A ladder of bounds on the lowest ¹Σg⁺, ³Σu⁺ and ¹Σu⁺ levels of two electrons on three charges 2/3 (line, R = 4 bohr)

Two electrons move in the continuum around fixed point charges: X(1), X(2) and X(3) lie on a line in that order, with spacing R, where R = 4. In atomic units Ĥ = h₁ + h₂ + 1/r₁₂, with h = −∇²/2 − (2/3)/r_X(1) − (2/3)/r_X(2) − (2/3)/r_X(3). Energies omit the Coulomb energy among the centres, 2·(4/9)/4 + (4/9)/8 ≈ 0.278. The point group is D∞h, of whose rotations about the z axis only multiples of 45° are used to sort the states. In each of the sectors ¹Σg⁺ (totally symmetric), ³Σu⁺ (transforming like z) and ¹Σu⁺, the levels are E₀ ≤ E₁ ≤ …, with each multiplet counted once. Enclose E₀.

Bounds are rounded outwards (lower ones and ρ down, upper ones up). Percentage gaps come from the printed numbers.

The simplest bound unites the centres. With the hydrogen-like g_A = −∇²/2 − 2/r_A, h = (1/3)g_X(1) + (1/3)g_X(2) + (1/3)g_X(3), so dropping the repulsion and filling each g's shells gives at least −4 for singlets (1s²) and −2.5 for triplets (1s 2s). The states of h below −0.092 are counted by the eigenvalues above 1 of its Birman–Schwinger kernel. Expanding that in 1518 Sturmians, with a bound on the rest, shows that eigenvalue number 32 is at most 0.965, so there are only 31: 6×σg + 5×σu + 4×πu + 2×πg + 2×δg + δu + φu. Gaussian orbitals |i⟩ approximate those, and 2×πu + 2×σg + πg + 2×σu + δg more allow for correlation. Bounds on their residuals prove h ≥ Σ eᵢ|i⟩⟨i| − 0.092(1 − P), where P projects on all 43. These are the main ones used below, with their radius about the centre of charge, their mean inverse distance from each kind of centre (which shows where they sit) and their e:

orbital | √⟨r²⟩ | ⟨1/r_X(1)⟩ | ⟨1/r_X(2)⟩ | e
1σg | 2.78 | 0.29 | 0.61 | −0.5709
1σu | 4.29 | 0.42 | 0.27 | −0.4677
2σg | 4.41 | 0.39 | 0.40 | −0.3862
3σg | 6.4 | 0.18 | 0.21 | −0.2301
2σu | 8.1 | 0.18 | 0.17 | −0.1962
3σu | 7.1 | 0.21 | 0.18 | −0.1587

¹Σg⁺ has 8·9/2 (σg⊗σg) + 7·8/2 (σu⊗σu) + 6·7/2 (πu⊗πu) + 3·4/2 (πg⊗πg) + 3·4/2 (δg⊗δg) + 1·2/2 (δu⊗δu) + 1·2/2 (φu⊗φu) = 99 configurations. ³Σu⁺ has 8·7 (σg⊗σu) + 6·3 (πu⊗πg) + 3·1 (δg⊗δu) = 77 configurations. ¹Σu⁺ has 8·7 (σg⊗σu) + 6·3 (πu⊗πg) + 3·1 (δg⊗δu) = 77 configurations. Without repulsion a configuration has its bare energy, the sum of its e. A state with an electron outside P is only known to lie above −0.5709 − 0.092 = −0.6629, a ceiling on every bound from these orbitals. Bazley's projection restores part of the repulsion: by Cauchy–Schwarz, 1/r₁₂ is at least the operator that is (Q r₁₂ Q)⁻¹ on a set Q of configurations and 0 elsewhere, so that replacement lowers every level.

Alone in Q, a configuration is lifted by 1/⟨r₁₂⟩, which is less than its true ⟨1/r₁₂⟩, while the others stay at their bare energies. The lowest few are:

sector | configuration | bare | ⟨r₁₂⟩ | bare + 1/⟨r₁₂⟩ | ⟨1/r₁₂⟩
¹Σg⁺ | (1σg)² | −0.5709 − 0.5709 = −1.1418 | 3.529 | −0.86 | 0.385
¹Σg⁺ | 1σg 2σg | −0.5709 − 0.3862 = −0.9571 | 4.467 | −0.73 | 0.361
¹Σg⁺ | (1σu)² | −0.4677 − 0.4677 = −0.9354 | 5.321 | −0.75 | 0.300
¹Σg⁺ | 1σg 3σg | −0.5709 − 0.2301 = −0.8010 | 6.527 | −0.65 | 0.198
³Σu⁺ | 1σg 1σu | −0.5709 − 0.4677 = −1.0386 | 5.596 | −0.86 | 0.206
³Σu⁺ | 1σu 2σg | −0.4677 − 0.3862 = −0.8539 | 7.137 | −0.71 | 0.174
³Σu⁺ | 1σg 2σu | −0.5709 − 0.1962 = −0.7671 | 7.950 | −0.64 | 0.154
³Σu⁺ | 1σg 3σu | −0.5709 − 0.1587 = −0.7296 | 7.087 | −0.59 | 0.172
¹Σu⁺ | 1σg 1σu | −0.5709 − 0.4677 = −1.0386 | 3.795 | −0.78 | 0.342
¹Σu⁺ | 1σu 2σg | −0.4677 − 0.3862 = −0.8539 | 3.671 | −0.58 | 0.393
¹Σu⁺ | 1σg 2σu | −0.5709 − 0.1962 = −0.7671 | 7.871 | −0.64 | 0.178
¹Σu⁺ | 1σg 3σu | −0.5709 − 0.1587 = −0.7296 | 7.049 | −0.59 | 0.186

With Q made of all configurations of the lowest orbitals (10 s in all), each sector's first two levels are bounded as follows:

orbitals | size of Q in ¹Σg⁺ | E₀ ≥ | E₁ ≥ | size of Q in ³Σu⁺ | E₀ ≥ | E₁ ≥ | size of Q in ¹Σu⁺ | E₀ ≥ | E₁ ≥
1 | 1 | −0.9571 | −0.9354 | 0 | −1.0386 | −0.8539 | 0 | −1.0386 | −0.8539
2 | 2 | −0.9571 | −0.8655 | 1 | −0.8599 | −0.8539 | 1 | −0.8539 | −0.7752
3 | 4 | −0.8775 | −0.8010 | 2 | −0.8595 | −0.7671 | 2 | −0.7798 | −0.7671
5 | 5 | −0.8766 | −0.8010 | 2 | −0.8595 | −0.7671 | 2 | −0.7798 | −0.7671
8 | 9 | −0.8759 | −0.7433 | 4 | −0.8591 | −0.7671 | 4 | −0.7784 | −0.7671
12 | 16 | −0.8759 | −0.7414 | 9 | −0.8581 | −0.7296 | 9 | −0.7777 | −0.7296
18 | 29 | −0.8754 | −0.7406 | 18 | −0.8579 | −0.6867 | 18 | −0.7772 | −0.6825
31 | 54 | −0.8753 | −0.7397 | 40 | −0.8576 | −0.6855 | 40 | −0.7765 | ceiling
37 | 75 | −0.8744 | −0.7374 | 59 | −0.8567 | −0.6830 | 59 | −0.7734 | ceiling
43 | 99 | −0.8735 | −0.7358 | 77 | −0.8564 | −0.6819 | 77 | −0.7730 | ceiling

For a normalized ψ of K symmetrized correlated Gaussians, λ = ⟨Ĥ⟩ is an upper bound and r = (Ĥ − λ)ψ is the residual. If λ < ρ ≤ E₁, then (Ĥ − E₀)(Ĥ − ρ) ≥ 0, which gives Temple's E₀ ≥ λ − ‖r‖²/(ρ − λ). Even with half its kinetic energy, h is certified to stay above −0.83. So with T the electrons' kinetic energy and any s > 0, Ĥ + c ≥ (T + s)/2 for c = 1.66 + s/2. Dividing the product by Ĥ + c discounts the residual's short wavelengths, and gives the weighted bound E₀ ≥ λ − μ(ρ + c)/(ρ − λ) for a certified μ ≥ 2⟨r|(T + s)⁻¹|r⟩. Both norms are rounded up far enough to cover the rounding of λ.

¹Σg⁺ has ρ = −0.736, s = 0.5 and c = 1.91:

K | λ | ‖r‖² | μ | Temple's bound | weighted bound | seconds
4 | −0.859 | 0.0950 | 0.0217 | −1.632 | −1.067 | 0.06
8 | −0.8679 | 0.0721 | 0.00714 | −1.415 | −0.9315 | 0.1
16 | −0.8707 | 0.0379 | 0.00157 | −1.153 | −0.8844 | 0.3
32 | −0.87128 | 0.0181 | 0.000218 | −1.006 | −0.87318 | 0.7
64 | −0.871361 | 0.00645 | 2.25×10⁻⁵ | −0.9191 | −0.871557 | 2.1
128 | −0.8713687 | 0.00275 | 1.58×10⁻⁶ | −0.8917 | −0.8713825 | 7.7
256 | −0.87136930 | 0.00109 | 1.78×10⁻⁷ | −0.87943 | −0.87137085 | 29

In the last row ρ − λ = 0.13536930, so the weighted bound subtracts 1.78×10⁻⁷·1.174/0.13536930 ≤ 0.00000155.

³Σu⁺ has ρ = −0.682, s = 0.5 and c = 1.91:

K | λ | ‖r‖² | μ | Temple's bound | weighted bound | seconds
4 | −0.8465 | 0.0896 | 0.0153 | −1.392 | −0.9608 | 0.06
8 | −0.8532 | 0.0583 | 0.00475 | −1.194 | −0.8873 | 0.1
16 | −0.85505 | 0.0335 | 0.000903 | −1.049 | −0.86146 | 0.3
32 | −0.855405 | 0.0131 | 0.000119 | −0.9310 | −0.856248 | 0.7
64 | −0.8554496 | 0.00585 | 1.10×10⁻⁵ | −0.8892 | −0.8555275 | 2.2
128 | −0.85545358 | 0.00227 | 7.75×10⁻⁷ | −0.8686 | −0.85545907 | 7.6
256 | −0.855453826 | 0.000969 | 1.05×10⁻⁷ | −0.86105 | −0.855454570 | 30

In the last row ρ − λ = 0.173453826, so the weighted bound subtracts 1.05×10⁻⁷·1.228/0.173453826 ≤ 0.000000744.

¹Σu⁺ has ρ = −0.663, s = 0.5 and c = 1.91:

K | λ | ‖r‖² | μ | Temple's bound | weighted bound | seconds
4 | −0.755 | 0.112 | 0.0263 | −1.98 | −1.112 | 0.05
8 | −0.7652 | 0.0842 | 0.00913 | −1.590 | −0.8767 | 0.1
16 | −0.7689 | 0.0459 | 0.00189 | −1.203 | −0.7912 | 0.3
32 | −0.76968 | 0.0217 | 0.000347 | −0.974 | −0.77374 | 0.6
64 | −0.769816 | 0.00899 | 3.59×10⁻⁵ | −0.8540 | −0.770236 | 2.0
128 | −0.7698285 | 0.00332 | 2.59×10⁻⁶ | −0.8010 | −0.7698588 | 7.2
256 | −0.76982932 | 0.00119 | 3.94×10⁻⁷ | −0.7810 | −0.76983392 | 28

In the last row ρ − λ = 0.10682932, so the weighted bound subtracts 3.94×10⁻⁷·1.247/0.10682932 ≤ 0.00000460.

Here are the lower bounds together. In brackets is each one's gap to the best upper bound, relative to the ionization energy (the ion's ground energy, from a separate trial function, less this level's upper bound: −0.571 + 0.871 = 0.300 for ¹Σg⁺, −0.571 + 0.855 = 0.284 for ³Σu⁺, −0.571 + 0.769 = 0.198 for ¹Σu⁺).

method | ¹Σg⁺ | ³Σu⁺ | ¹Σu⁺
united centres | −4 (1043%) | −2.5 (579%) | −4 (1631%)
bare | −1.1418 (90%) | −1.0386 (64%) | −1.0386 (136%)
Bazley, one configuration | −0.9571 (29%) | −0.8599 (1.6%) | −0.8539 (42%)
Bazley, 43 orbitals | −0.8735 (0.71%) | −0.8564 (0.33%) | −0.7730 (1.6%)
Temple | −0.87943 (2.7%) | −0.86105 (2.0%) | −0.7810 (5.6%)
weighted | −0.87137085 (0.00052%) | −0.855454570 (0.00026%) | −0.76983392 (0.0023%)
E₀ ∈ | [−0.87137085, −0.87136930] | [−0.855454570, −0.855453826] | [−0.76983392, −0.76982932]

³Σu⁺ − ¹Σg⁺ is in [0.015914730, 0.015917024], and the first row whose bound on ³Σu⁺ proves that order is "Bazley, one configuration". ¹Σu⁺ − ¹Σg⁺ is in [0.10153538, 0.10154153], and the first row whose bound on ¹Σu⁺ proves that order is "Bazley, one configuration". Adding at most 0.278 for the centres puts ¹Σg⁺ below −0.593, at least 0.148 below separated centres with one 1s electron on a charge 2/3 and one 1s electron on another charge 2/3 (−2/9 − 2/9 = −4/9), which is not the only way to break up. Adding at most 0.278 for the centres puts ³Σu⁺ below −0.577, at least 0.132 below separated centres with one 1s electron on a charge 2/3 and one 1s electron on another charge 2/3. The lowest triplet is ³Σu⁺, as the same methods give ³Σg⁺ ≥ −0.7482, ³Πu ≥ −0.6758 and at least −0.6629 in every other sector. The last trial functions have these means, which are not bounds (Σ runs over the electrons, and equivalent centres are averaged):

state | kinetic energy | r₁₂ | 1/r₁₂ | Σ1/r_X(1) | Σ1/r_X(2)
¹Σg⁺ | 0.413 | 6.16 | 0.192 | 0.713 | 0.790
³Σu⁺ | 0.464 | 6.84 | 0.163 | 0.759 | 0.705
¹Σu⁺ | 0.478 | 5.32 | 0.220 | 0.642 | 0.917